Proving the ground-state spin of a seven-site cluster with 11 bonds as the repulsion varies

The seven sites have one orbital each, and the 11 bonds are 1–2–…–7, 1–6, 1–7, 2–7, 3–5 and 3–6. The Hamiltonian is H = −t Σ hᵢⱼ + Σ εᵢnᵢ + U Σ nᵢ↑nᵢ↓, where hᵢⱼ = Σσ (c†ᵢσ cⱼσ + h.c.) hops along a bond. Here t = 1, so energies are in units of t. The site energy εᵢ is 2 on site 2, and 0 elsewhere.

E(S) is the finite model's lowest energy with eight electrons and total spin S. Which spin is lowest at each point of 0.25 ≤ U ≤ 1.5?

Lower bounds are rounded down, intervals where the spin is proved are rounded inwards, and those that contain a crossing outwards. Percentages come from the printed intervals.

The one-electron levels are −3.089, −1.634, 0.341, 0.738, 1, 1.502 and 3.142, so eight free electrons close a shell below a gap of 0.262. Values on a grid prove nothing in between, but each E is a minimum of functions linear in U, and so is concave. It therefore lies above the chord through any two lower bounds, between their points, and below the straight line ⟨H(U)⟩ of any one trial state, whose slope is that state's number of doubly occupied sites. The lower bounds below come from verified Cholesky factorizations (the numbers of multiplets are 490 for S = 0 and 588 for S = 1; 0.6 s in all), and the lines from the lowest state at each point, rounded upwards.

U | E(0) ≥ | line above E(0) | E(1) ≥ | line above E(1) | other spins ≥
0.25 | −6.6578 | −7.2785 + 2.4832U | −6.4781 | −7.0189 + 2.1639U | −5.4097
0.85 | −5.2215 | −7.1797 + 2.3039U | −5.2180 | −6.9493 + 2.037U | −4.3327
1 | −4.8794 | −7.1378 + 2.2586U | −4.9148 | −6.9207 + 2.006U | −4.0673
1.5 | −3.8324 | −6.7999 + 1.9784U | −3.9371 | −6.7956 + 1.9058U | −3.1949

The lines above E(0) from U = 0.25 and 0.85 meet at U ≈ 0.55103, at a height of −5.9102. The nearest rival chord, under E(1), is at −5.8459 there and clears both ends too, so S = 0 on that whole interval. Between U = 0.85 and 1, the chord under E(1) minus the line −7.1797 + 2.3039U above E(0) goes from 0.003385 to −0.0390, which gives S = 0 from 0.85 up to 0.8619. Between U = 1 and 0.85, the chord under E(0) minus the line −6.9207 + 2.006U above E(1) goes from 0.0353 to −0.0059, which gives S = 1 from 1 down to 0.872. The points were chosen one at a time, each near the middle of a long stretch that was still open. Using every interval's chords and the lines from its two ends, they decide this much:

point added | proved | share of the range left open
0.25 and 1.5 | S = 0 on (0.25, 0.64); S = 1 on (1.21, 1.5) | 46%
1 | S = 0 on (0.25, 0.79); S = 1 on (0.91, 1.5) | 9.6%
0.85 | S = 0 on (0.25, 0.8619); S = 1 on (0.865, 1.5) | 0.25%

The singlet and the triplet cross somewhere in 0.8619 ≤ U ≤ 0.8650. At U = 0.85 their lines' slopes are 2.3039 and 2.037, so raising U favours the triplet.